Seven quantum particles joined as a network of 13 bonds: bounds from springs

Seven distinguishable particles of mass 1 move in the three-dimensional continuum at zero total momentum. They are bonded along 15, 16, 17, 23, 25, 26, 34, 37, 45, 46, 47, 57, 67, and H = Σpᵢ²/2mᵢ + Σ_bonds v(r), with ħ = 1. Bound the ground-state energy E for v = ln r and v = r⁴.

Bounds are rounded outwards (lower ones down, upper ones up), and the constants in their formulas in the safe direction. Percentages come from the printed numbers.

If the kinetic energy is at least Σap², with each p conjugate to its bond, then E is at least the sum of the lowest levels e(a) of ap² + v. The naive split divides each particle's 1/2m equally among its bonds. Any springs kr²/2 on the bonds give a split that wastes nothing: if their ground state has ⟨r²⟩ = (3/2)D on a bond, then a = kD²/2 and p = Σₗ⟨rₗ·r⟩pₗ/⟨r²⟩ (optimized Hall–Post). In the tables D, a and e are rounded down in turn, and sums count each bond of a row. For k = 1 the normal modes' z = ω² solve (z − 4)²(z⁴ − 18z³ + 115z² − 306z + 287) = 0, and are 2.34, 3.15, 4, 4, 5.85, 6.66, so Σω = ΣD ≈ 12.30.
bonds | naive a | D | a
15, 16 | 1/6 + 1/8 = 7/24 | 0.97575 | 0.47604
17 | 1/6 + 1/10 = 4/15 | 0.93314 | 0.43537
23 | 1/6 + 1/6 = 1/3 | 1.03751 | 0.53821
25, 26 | 1/6 + 1/8 = 7/24 | 0.99437 | 0.49438
34 | 1/6 + 1/8 = 7/24 | 0.97575 | 0.47604
37 | 1/6 + 1/10 = 4/15 | 0.95150 | 0.45267
45, 46 | 1/8 + 1/8 = 1/4 | 0.92552 | 0.42829
47 | 1/8 + 1/10 = 9/40 | 0.86429 | 0.37349
57, 67 | 1/8 + 1/10 = 9/40 | 0.87503 | 0.38283

For v = ln r, scaling gives e(a) ≥ 1.04433 + (ln a)/2. The best springs obey k ∝ 1/D, solved by iteration (0.06 s) and rounded.
bond | naive e | e at k = 1 | tuned k | D | a | e
15 (×2) | 0.4282 | 0.6732 | 0.85 | 1.04379 | 0.46303 | 0.6593
17 | 0.3834 | 0.6285 | 0.9 | 0.98424 | 0.43592 | 0.6291
23 | 0.4950 | 0.7345 | 0.77 | 1.15505 | 0.51364 | 0.7112
25 (×2) | 0.4282 | 0.6921 | 0.82 | 1.08653 | 0.48402 | 0.6815
34 | 0.4282 | 0.6732 | 0.85 | 1.04867 | 0.46737 | 0.6640
37 | 0.3834 | 0.6480 | 0.87 | 1.01763 | 0.45047 | 0.6455
45 (×2) | 0.3511 | 0.6203 | 0.92 | 0.96857 | 0.43153 | 0.6241
47 | 0.2985 | 0.5518 | 1 | 0.88853 | 0.39474 | 0.5795
57 (×2) | 0.2985 | 0.5642 | 0.98 | 0.90792 | 0.40391 | 0.5910
Summing over bonds gives E ≥ 5.0005 (naive), 8.3356 (k = 1) and 8.3411 (tuned k). Parabolas α + 0.562 kr²/2 that touch v lie above it, so envelope theory gives Σα + (3/2)Σω ≤ −1.9555 + 17.3379 × √0.562, and E ≤ 11.0422. A Gaussian with variances sD has ⟨H⟩ ≤ 4.3345/s + 6.5 ln s + 4.7776, so E ≤ 8.6439 at s = 0.667. Write it as exp(−ρ²/4s). Any function of this hyperradius ρ sees at most −0.96323∇² + 13 ln ρ − 13.642 in 18 dimensions, the operator that reproduces those terms, so E ≤ 8.5840.
Thus 8.3411 ≤ E ≤ 8.5840. Relative to ⟨T⟩ = 6.5, the three splits fall short by 55%, 3.8% and 3.7%, and the envelope misses by 38%. Tuning the springs closes 2% of the gap left at k = 1.

For v = r⁴, scaling gives e(a) ≥ 3.79967 a^(2/3). The best springs obey k ∝ D, solved by iteration (0.05 s) and rounded.
bond | naive e | e at k = 1 | tuned k | D | a | e
15 (×2) | 1.671 | 2.31654 | 0.96 | 1.00460 | 0.48442 | 2.34365
17 | 1.574 | 2.18265 | 0.92 | 0.97062 | 0.43336 | 2.17593
23 | 1.826 | 2.51408 | 1 | 1.04878 | 0.54996 | 2.55054
25 (×2) | 1.671 | 2.37567 | 0.97 | 1.01479 | 0.49945 | 2.39188
34 | 1.671 | 2.31654 | 0.96 | 1.00260 | 0.48249 | 2.33742
37 | 1.574 | 2.24009 | 0.94 | 0.98257 | 0.45375 | 2.24365
45 (×2) | 1.507 | 2.15892 | 0.92 | 0.96394 | 0.42742 | 2.15600
47 | 1.405 | 1.97060 | 0.87 | 0.91051 | 0.36062 | 1.92506
57 (×2) | 1.405 | 2.00331 | 0.88 | 0.91766 | 0.37052 | 1.96013
Summing over bonds gives E ≥ 20.558 (naive), 28.93284 (k = 1) and 28.93592 (tuned k). Parabolas α + 3.4 kr²/2 that touch v lie below it, so envelope theory gives Σα + (3/2)Σω ≥ −8.219 + 17.859 × √3.4, and E ≥ 24.711. A Gaussian with variances sD has ⟨H⟩ ≤ 4.4649/s + 186.94 s², so E ≤ 29.301 at s = 0.229. Functions of its hyperradius see at most −0.99220∇² + 0.51928 ρ⁴ in 18 dimensions, so E ≤ 29.205.
Thus 28.93592 ≤ E ≤ 29.205. Relative to the best upper bound, the three splits fall short by 30%, 0.93% and 0.92%, and the envelope misses by 15%. Tuning the springs closes 1% of the gap left at k = 1.